Ground state of a quantum tree with four Dirichlet ends

The wires are AB, AC, AD, DE, DG, EF, EH, GJ, HI, FO, FO, GO, HO of length 1. On each, the Hamiltonian is −d²/dx². At an end marked O, ψ = 0. At the vertices A to J, ψ is continuous and its outgoing slopes add up to zero. Bound the lowest level λ₁.

Bounds are rounded outwards (lower ones down, upper ones up), and the tabulated energies are rounded up. Gaps come from the printed bounds.

The total length is 13, and cutting AB, AC, AD, GJ or HI would isolate a part from O, so rearrangement onto an interval with one free end gives λ₁ ≥ π²/676 ≥ 0.0146.

The torsion function w solves −w″ = 1. Its vertex values, named after the vertices, obey Σ(own − neighbour's)/ℓ = Σℓ/2, summed over a vertex's wires, of lengths ℓ:

6A − 2B − 2C − 2D = 3
−2A + 2B = 1
−2A + 2C = 1
−2A + 6D − 2E − 2G = 3
−2D + 6E − 2F − 2H = 3
−2E + 6F = 3
−2D + 6G − 2J = 3
−2E + 6H − 2I = 3
−2H + 2I = 1
−2G + 2J = 1

So (A, B, C, D, E, F, G, H, I, J) = (467, 494, 494, 332, 228, 103, 220, 168, 195, 247)/54.

wire | ℓ | w, with x from the first end | maximum | ∫w | ∫w²
AB | 1 | 467/54 + x − x²/2 | 247/27 at B | 8.981 | 80.69
AC | 1 | 467/54 + x − x²/2 | 247/27 at C | 8.981 | 80.69
AD | 1 | 467/54 − 2x − x²/2 | 8.648 at A | 202/27 | 56.49
DE | 1 | 166/27 − 77x/54 − x²/2 | 166/27 at D | 5.269 | 28.07
DG | 1 | 166/27 − 85x/54 − x²/2 | 166/27 at D | 187/36 | 27.34
EF | 1 | 38/9 − 49x/27 − x²/2 | 38/9 at E | 85/27 | 10.36
EH | 1 | 38/9 − 11x/18 − x²/2 | 38/9 at E | 15/4 | 14.17
GJ | 1 | 110/27 + x − x²/2 | 4.574 at J | 119/27 | 19.45
HI | 1 | 28/9 + x − x²/2 | 65/18 at I | 31/9 | 11.89
FO | 1 | 103/54 − 38x/27 − x²/2 | 1.907 at F | 28/27 | 1.38
FO | 1 | 103/54 − 38x/27 − x²/2 | 1.907 at F | 28/27 | 1.38
GO | 1 | 110/27 − 193x/54 − x²/2 | 110/27 at G | 2.120 | 5.88
HO | 1 | 28/9 − 47x/18 − x²/2 | 28/9 at H | 59/36 | 3.49

For a positive function, the least value of −w″/w is a lower bound (Barta), so λ₁ ≥ 1/max w ≥ 0.1093. As a trial state, w gives λ₁ ≤ ∫w/∫w² ≈ 56.49/341.3, at most 0.1656.

A bound on λ₂ comes from the trace of the Green function. Between vertices it is the inverse R of the conductance matrix, and 27R has the lower triangle

A: 53
B: 53 80
C: 53 53 80
D: 26 26 26 26
E: 12 12 12 12 18
F: 4 4 4 4 6 11
G: 13 13 13 13 6 2 20
H: 6 6 6 6 9 3 3 18
I: 6 6 6 6 9 3 3 18 45
J: 13 13 13 13 6 2 20 3 3 47

Setting ψ = 0 at all vertices lowers no level, and reduces Σ1/λₙ by T = Σℓ(Rᵤᵤ + Rᵤᵥ + Rᵥᵥ)/3 = (186 + 186 + 105 + 56 + 59 + 35 + 45 + 87 + 81 + 11 + 11 + 20 + 18)/81 = 100/9. It leaves the lowest levels π² and π². So 1/λ₁ ≤ T + 1/π², or λ₁ ≥ 0.08918, and 1/λ₂ ≤ T + 2/π² − 1/0.1656, or λ₂ ≥ 0.189.

The energy of w is 56.49/341.3 ≈ 0.1655, and its variance is 13/341.3 − 0.1655² ≈ 0.0107. Temple's bound is 0.1655 − 0.0107/(0.189 − 0.1655), which leaves nothing. Each further step solves −v″ = w and replaces w by v. The table gives its energy and variance, and Temple's bound both with λ₂ ≥ 0.189 and with λ₂ ≥ 0.587, which an exact count of levels proves.

step | upper | variance | lower, with 0.189 | with 0.587 | smaller gap/upper | time so far
1 | 0.16553 | 0.0107 | no bound | 0.1401 | 15% | <1 ms
2 | 0.15322 | 0.000367 | 0.14296 | 0.15237 | 0.55% | 2 ms
3 | 0.1524512 | 2.4×10⁻⁵ | 0.151794 | 0.152395 | 0.037% | 4 ms
4 | 0.1524000 | 1.61×10⁻⁶ | 0.1523560 | 0.1523962 | 0.0025% | 7 ms